Sharing the kinetic energy among the terms of the potential −0.5/r − 4/√r + ln r in four dimensions

In the continuum in four dimensions, H = −∇² + V(r) (ħ = 1, mass ½), with V(r) = −0.5/r − 4/√r + ln r. Bound the lowest level E for ℓ = 0, ℓ = 2 and ℓ = 4 by splitting H into three one-term problems. Errors, in brackets, are relative to the kinetic energy.

Bounds are rounded outwards (lower ones down, upper ones up), and the scaled levels ε are rounded down. Errors come from the printed numbers.

Give each term a share x of T = −∇². The lowest level of a sum is at least the sum of the lowest levels, which by scaling are 0.25ε/x for −0.5/r, 4^(4/3) ε/x^(1/3) for −4/√r and [ε − ½ ln(1/x)] for ln r. Each ε is the level for coefficients of unit size. It depends on λ, where the centrifugal term is (λ² − ¼)/r². For −1/r, ε = −1/(1 + 2λ)². Validated node counts bound ε from below in the other cases. The best shares make ⟨T⟩ equal in the pieces' own ground states. Next, λ²/r² can have its own shares y, so that a piece's kinetic part is proportional to x(−d²/dr² − 1/(4r²)) + yλ²/r², and its own λ is λ√(y/x). The best y make the pieces agree on ⟨1/r²⟩ too. Moments are uncertified, as is a piece's slack, which is its energy in the true state minus its lowest level. Errors are measured from the middle of the true level's interval.

For ℓ = 0, λ = 1, and the true level has −2.047935 < E < −2.047934, ⟨T⟩ ≈ 1.59 and ⟨1/r²⟩ ≈ 0.972. With ε = −1/9, −0.34284 and 1.38618, equal shares give −0.083 − 3.140 + 0.837, or E ≥ −2.39 (22%), and ⟨T⟩ ≈ 0.250, 3.14 and 1.50. Shares 0.132, 0.554 and 0.314 give −0.21044 − 2.65054 + 0.80700, or E ≥ −2.0540 (0.38%), with ⟨T⟩ ≈ 1.59, 1.59 and 1.59, and ⟨1/r²⟩ ≈ 1.06, 0.982 and 0.924. With both kinds of share:
term | x | y | own λ | ε | level | ⟨1/r²⟩ | share of slack
−0.5/r | 0.095 | 0.154 | 1.2732 | −0.0795101 | −0.20924 | 0.976 | 42%
−4/√r | 0.545 | 0.563 | 1.0164 | −0.340553 | −2.64728 | 0.972 | 10%
ln r | 0.36 | 0.283 | 0.88663 | 1.31816 | 0.80733 | 0.972 | 48%
This sums to E ≥ −2.0492 (0.080%), so y removes 79% of the error. The radial function exp(−½r/b) has ⟨H⟩ ≈ 0.25/b² − 0.166667/b − 2.21557/√b + 1.25612 + ln b. At b = 0.397 that is 1.5862 − 0.4198 − 3.5163 + 0.3323, so E ≤ −2.017 (1.9%). The radial function exp(−½(r/b)^1.3) has ⟨H⟩ ≈ 0.6816716/b² − 0.272637/b − 2.856827/√b + 0.732859 + ln b. At b = 0.655 that is 1.588885 − 0.416240 − 3.529907 + 0.309739, so E ≤ −2.04752 (0.026%).

For ℓ = 2, λ = 3, and the true level has 0.0607504 < E < 0.0607506, ⟨T⟩ ≈ 1.12 and ⟨1/r²⟩ ≈ 0.102. With ε = −1/49, −0.200595 and 2.15784, equal shares give −0.015 − 1.837 + 1.609, or E ≥ −0.25 (28%), and ⟨T⟩ ≈ 0.0459, 1.84 and 1.50. Shares 0.0676, 0.4844 and 0.448 give −0.07547 − 1.62181 + 1.75636, or E ≥ 0.0590 (0.16%), with ⟨T⟩ ≈ 1.12, 1.12 and 1.12, and ⟨1/r²⟩ ≈ 0.106, 0.103 and 0.100. With both kinds of share:
term | x | y | own λ | ε | level | ⟨1/r²⟩
−0.5/r | 0.043 | 0.0727 | 3.9008 | −0.0129085 | −0.075049 | 0.102
−4/√r | 0.44 | 0.4943 | 3.1797 | −0.194214 | −1.621348 | 0.102
ln r | 0.517 | 0.433 | 2.7455 | 2.08687 | 1.757014 | 0.102
This sums to E ≥ 0.06061 (0.013%), so y removes 92% of the error. The radial function r² exp(−½(r/b)^1.3) has ⟨H⟩ ≈ 0.9577897/b² − 0.1391798/b − 2.0810358/√b + 1.33356346 + ln b. At b = 0.927 that is 1.1145786 − 0.1501400 − 2.1614226 + 1.2577617, so E ≤ 0.060778 (0.0025%).

For ℓ = 4, λ = 5, and the true level has 0.9632440 < E < 0.9632441, ⟨T⟩ ≈ 0.962 and ⟨1/r²⟩ ≈ 0.0340. With ε = −1/121, −0.149577 and 2.58871, equal shares give −0.0062 − 1.3698 + 2.0394, or E ≥ 0.663 (31%), and ⟨T⟩ ≈ 0.0186, 1.37 and 1.50. Shares 0.0463, 0.434 and 0.5197 give −0.044625 − 1.254435 + 2.261458, or E ≥ 0.96239 (0.089%), with ⟨T⟩ ≈ 0.964, 0.963 and 0.962, and ⟨1/r²⟩ ≈ 0.0350, 0.0343 and 0.0337. With both kinds of share:
term | x | y | own λ | ε | level | ⟨1/r²⟩
−0.5/r | 0.028 | 0.0486 | 6.5873 | −0.00497709 | −0.0444383 | 0.0340
−4/√r | 0.38 | 0.441 | 5.3864 | −0.143086 | −1.2543419 | 0.0340
ln r | 0.592 | 0.5104 | 4.6426 | 2.52411 | 2.2619857 | 0.0340
This sums to E ≥ 0.963205 (0.0041%), so y removes 95% of the error. The radial function r⁴ exp(−½(r/b)^1.3) has ⟨H⟩ ≈ 1.162705114/b² − 0.097735624/b − 1.75289498/√b + 1.66722989 + ln b. At b = 1.1 that is 0.96091332 − 0.08885057 − 1.67131979 + 1.76254007, so E ≤ 0.963284 (0.0042%).